The occupation of 2a₂″ in boron trifluoride from energy bounds alone

Boron trifluoride, BF₃, is trigonal planar, in the yz plane with one bond along z. It has B–F = 1.31 Å. Ĥ is the Coulomb Hamiltonian of 24 electrons (8 more are frozen) in 14 orbitals: 3a₁′² 2e′⁴ 4a₁′² 3e′⁴ 1a₂″² 4e′⁴ 1e″⁴ 1a₂′² of Hartree–Fock (RHF) in cc-pVDZ, and the lowest 2 of the 4 virtual combinations closest to the STO-3G space. Its rounded integrals define a finite-basis problem, not the continuum one. Energies are in mEh, with totals counted from E(RHF) = −323.201 Eh. The Fock levels are 3a₁′ −1690 (82% on F), 2e′ −1647 (85% on F), 4a₁′ −858 (85% on F), 3e′ −812 (84% on F), 1a₂″ −761 (79% on F), 4e′ −696 (100% on F), 1e″ −682 (100% on F), 1a₂′ −657 (100% on F), 2a₂″ 258 (80% on B) and 5a₁′ 492 (68% on B). Percentages are uncertified weights of orbitals on sets of like atoms and, below, of vectors in excitations i → a of the RHF determinant (only the largest are listed).

ψ is the lowest of 861 ¹A₁ states (in C₂v), and A is the occupation of 2a₂″, the number of electrons in that orbital. Operators are projected on these states. Enclose ⟨A⟩ in ψ from the concavity of the lowest energy of Ĥ + λA, using a sharp floor under the second level and these trial states, found anew at each λ in fixed orbitals: Ritz vectors in the Hartree–Fock determinant's Krylov spaces. Bounds are rounded outwards. Widths are taken from the printed bounds; other table entries, intermediate steps and diagnostics use unrounded values.

As exceptions, the worked example's bounds on ⟨A⟩, its δ, each λ* and ratios quoted in the text come from the printed numbers. The Ritz bound U is rounded up, and Temple's L down.

The RHF value is 0. A's spectrum lies between A₋ = 0 and A₊ = 2. With ψ as a trial state, the lowest ¹A₁ level of Ĥ + λA obeys E₀(λ) ≤ E₀(0) + λ⟨A⟩. So ⟨A⟩ is enclosed by a Ritz bound U ≥ E₀(0) and Temple's L = E − σ²/(β − E) ≤ E₀(±λ), where E and σ are a trial state's mean energy and spread. β is the second level (at λ = 0, 91% 1e″ → 2a₂″) rounded down, and is proved by an untimed Cholesky factorization after lifting the lowest state. λ is in mEh.

Krylov 4 (4 functions) has U = −22.94. At λ = 500, L = −18.783 − 16.979²/(776 + 18.783) ≈ −19.15, so ⟨A⟩ ≥ (−19.15 + 22.94)/500 ≈ 0.007. At λ = −200, L = −25.771 − 33.888²/(354 + 25.771) ≈ −28.80, so ⟨A⟩ ≤ (−22.94 + 28.80)/200 ≈ 0.030.
λ | E | σ | β | L | ⟨A⟩
−1000 | −186.15 | 567 | −863 | none | –
−500 | −33.55 | 64.8 | 36 | −94.01 | ≤ 0.143
−200 | −25.77 | 33.9 | 354 | −28.80 | ≤ 0.030
−100 | −24.22 | 28.9 | 457 | −25.97 | ≤ 0.031
−50 | −23.56 | 27.0 | 508 | −24.93 | ≤ 0.040
0 | −22.95 | 25.3 | 558 | −24.05 | –
100 | −21.87 | 22.5 | 656 | −22.62 | ≥ 0.003
200 | −20.94 | 20.5 | 738 | −21.50 | ≥ 0.007
500 | −18.78 | 17.0 | 776 | −19.15 | ≥ 0.007
1000 | −16.40 | 15.4 | 785 | −16.70 | ≥ 0.006
2000 | −13.67 | 18.7 | 792 | −14.11 | ≥ 0.004

Summed over excited states, the uncertified curvature −E₀″(0) is χ = 2×0.0545²/668 (92% 1a₂″ → 2a₂″) + 2×0.0428²/1720 (25% 3e′ 4e′ → 2a₂″²) + 2×0.0814²/1858 (16% 4a₁′² → 2a₂″²) + 2×0.0502²/2033 (36% 4a₁′ 1a₂″ → 2a₂″ 5a₁′) + … ≈ 2.63×10⁻⁵. If the uncertainty δ = U − L(0) = 1.11 and χ stayed constant, ±λ would give a width of 2δ/λ + χλ, which is least, 0.015, at λ* = √(2.22/(2.63×10⁻⁵)) ≈ 290. At the two best λ, though, E − L is 0.36 and 3.0. Of the actual 0.023, rounding aside, about 52% comes from the errors of L, 35% from curvature and the rest from the error of U. Upper bounds E cannot replace L: doing so at λ = ±50 would claim [0.01122, 0.01221], and miss the true 0.01300.

For each trial space, trying round λ in a range set by λ*, the excitation gap and A's spread, and with the width in units of 0.0130, the distance from RHF's 0 to the uncertified true 0.0130:
trial | dimension | ms each | δ | λ* | best λ tried | lower | upper | width
RHF | 1 | <0.1 | 92 | 2600 | 5000, −200 | A₋ | 0.73 | 56
Krylov 2 | 2 | 1 | 12 | 960 | 2000, −200 | 0.00 | 0.13 | 10
Krylov 4 | 4 | 2 | 1.1 | 290 | 500, −200 | 0.007 | 0.030 | 1.8
Krylov 6 | 6 | 3 | 0.15 | 110 | ±100 | 0.0108 | 0.0174 | 0.51
Krylov 8 | 8 | 4 | 0.015 | 34 | 50, −20 | 0.0121 | 0.0142 | 0.16
Krylov 12 | 12 | 5 | 5.4×10⁻⁵ | 2.0 | ±2 | 0.01294 | 0.01306 | 0.0092

From Krylov 4 to Krylov 12, δ shrinks 20000-fold and the width 190-fold. The largest changes of occupation from RHF are 4a₁′ −0.003, 1a₂″ −0.005, 1e″ −0.007, 2a₂″ +0.013 and 5a₁′ +0.011 (uncertified).

Varying B–F, with new orbitals but λ kept near its best value above, Krylov 12 gives:
B–F | RHF value | β − U | δ | λ | lower | upper
1.10 Å | 0 | 780 | 8.1×10⁻⁶ | ±1 | 0.010758 | 0.010793
1.31 Å | 0 | 581 | 5.4×10⁻⁵ | ±2 | 0.01294 | 0.01306
1.50 Å | 0 | 456 | 0.00032 | ±5 | 0.01509 | 0.01542
1.80 Å | 0 | 305 | 0.0047 | ±10 | 0.0196 | 0.0214
2.10 Å | 0 | 168 | 0.0068 | ±10 | 0.0293 | 0.0327

So ⟨A⟩ rises at each step from 1.10 Å to 2.10 Å.